The monomer–dimer gas on a three-dimensional net with coordination 6

The infinite net has sites A and B in each cell (r₁,r₂,r₃). The bonds are A–A(1,0,0), A–B, A–B(0,−1,0), A–B(0,0,−1), A–B(0,−1,−1), B–B(0,1,0) and their translates, where a bare letter means cell 0. Dimers cover bonds, no two sharing a site, with activity z = 1. Bound the pressure p = lim (ln Z)/N per site.

Bounds are rounded outwards (lower ones down, upper ones up). Gaps and percentages come from the printed numbers.

By Heilmann–Lieb the matching polynomial's roots are real, with squares x ≤ 4(6 − 1) = 20. So p is the mean of g(x) = ½ ln(1 + x), whose derivatives alternate in sign. By Godsil, ⟨xᵏ⟩ counts closed walks of length 2k on the tree of self-avoiding paths.

From A, the paths of 1, 2, … steps number 6, 30, 146, 690, 3290, and the closed walks of 2, 4, … steps 6, 6² + 6×5 = 66, 6³ + 2×6×30 + 6×5² + 146 = 872, then 12602 and 192128.
From B, the paths of 1, 2, … steps number 6, 30, 142, 686, 3258, and the closed walks of 2, 4, … steps 6, 6² + 6×5 = 66, 6³ + 2×6×30 + 6×5² + 142 = 868, then 12474 and 189164.
With two rings of 3 bonds per cell, the mean first departs from that on the tree of all non-reversing paths at k = 3: 876 − 6×2/2 = 870.

For k = 0, 1, …, the moments mₖ = ⟨xᵏ⟩ begin 1, 6, 66, 870, 12538, 190646, 3005058, 48609056. The means of (20 − x)xᵏ begin 14, 54, 450, 4862, 60114, 807862.

A Gauss, Radau or Lobatto rule replaces the spectrum by a few weighted nodes with the same moments up to order K, fixing none, one or both ends of x's range as nodes. The others are the roots of a polynomial that is orthogonal under the weight which vanishes at those ends. The rule integrates a Hermite interpolant of g, whose remainder has one sign, so rules with a node at 0 give lower bounds and the others upper bounds.
K = 1: Lobatto gives (7/10) g(0) + (3/10) g(20), so p ≥ 0.456.
   Gauss gives g(6), so p ≤ 0.973.
K = 2: Radau gives (5/11) g(0) + (6/11) g(11), so p ≥ 0.677.
   Radau gives (98/113) g(27/7) + (15/113) g(20) ≈ 0.6853 + 0.2021, so p ≤ 0.888.
K = 3: Lobatto gives (47/125) g(0) + (486/875) g(25/3) + (12/175) g(20) ≈ 0 + 0.620 + 0.104, so p ≥ 0.724.
   Gauss, from the roots of 5x² − 79x + 144, gives 0.6639 g((79 − √3361)/10) + 0.3361 g((79 + √3361)/10) ≈ 0.376 + 0.452, so p ≤ 0.828.
K = 4: Radau, from the roots of 18x² − 371x + 1471, gives (433/1471) g(0) + 0.48136 g(5.358) + 0.22428 g(15.25) ≈ 0 + 0.4452 + 0.3127, so p ≥ 0.757.
   Radau, from the roots of 423x² − 5471x + 7506, gives 0.5815 g(1.560) + 0.3799 g(11.37) + 0.03861 g(20) ≈ 0.273 + 0.478 + 0.059, so p ≤ 0.810.
K = 5: Lobatto, from the roots of 3753x² − 66141x + 213266, gives 0.25859 g(0) + 0.44575 g(4.249) + 0.27276 g(13.37) + 0.022903 g(20) ≈ 0 + 0.3695 + 0.3635 + 0.0349, so p ≥ 0.767.
   Gauss, from the roots of 1299x³ − 33003x² + 204578x − 179400, gives 0.48175 g(1.0462) + 0.36007 g(8.136) + 0.15818 g(16.22) ≈ 0.1725 + 0.3983 + 0.2251, so p ≤ 0.796.
K = 6: Radau, from the roots of 22425x³ − 676791x² + 5738127x − 11845477, gives 0.2174 g(0) + 0.3884 g(3.052) + 0.27773 g(10.263) + 0.1165 g(16.87) ≈ 0 + 0.2717 + 0.3363 + 0.1679, so p ≥ 0.775.
   Radau, from the roots of 275740x³ − 6167013x² + 32580121x − 23201326, gives 0.4347 g(0.8410) + 0.34851 g(6.7910) + 0.202764 g(14.7334) + 0.01401 g(20) ≈ 0.13265 + 0.35774 + 0.27939 + 0.02133, so p ≤ 0.792.

Gaps are relative to the last row's midpoint, p ≈ 0.783, and K = 9 is skipped.
K | p ≥ | p ≤ | gap/p
6 | 0.775 | 0.792 | 2.2%
7 | 0.7785 | 0.7872 | 1.1%
8 | 0.7808 | 0.7857 | 0.63%
10 | 0.7823 | 0.7840 | 0.22%
11 | 0.78263 | 0.78358 | 0.12%
These rules and 11 exact moments took 3 s. The Mayer series begins 3 − 33/2 + 145 − 6269/4 ≈ −1436, with growing terms. At K = 8, knowing only x ≤ 40 gives p ≤ 0.7866, and having no ceiling p ≤ 0.7872, which multiply the gap by 1.2 and 1.3.

The covered share of the sites is ρ = ⟨zx/(1 + zx)⟩. Its derivatives in x alternate too, and the rules without the top node are Padé approximants. These are the first few.
ρ ≤ 6z/(1 + 6z) ≤ 0.8572
ρ ≥ 6z/(1 + 11z) = 0.5000
ρ ≤ (30z + 144z²)/(5 + 79z + 144z²) ≤ 0.7632
ρ ≥ (108z + 1038z²)/(18 + 371z + 1471z²) ≥ 0.6161
ρ ≤ (7794z + 112284z² + 179400z³)/(1299 + 33003z + 204578z² + 179400z³) ≤ 0.7160
K = 11 gives 0.6774 ≤ ρ ≤ 0.6827. The Bethe approximation, which ignores rings, gives p ≈ 0.7850, and that lies 0.18% of p above the upper bound. As z → ∞, the upper rule for ½⟨ln x⟩ puts the entropy of close-packed dimers at most 0.5249 per site, where the Brègman–Kahn–Lovász bound ln(6!)/12 is 0.5483.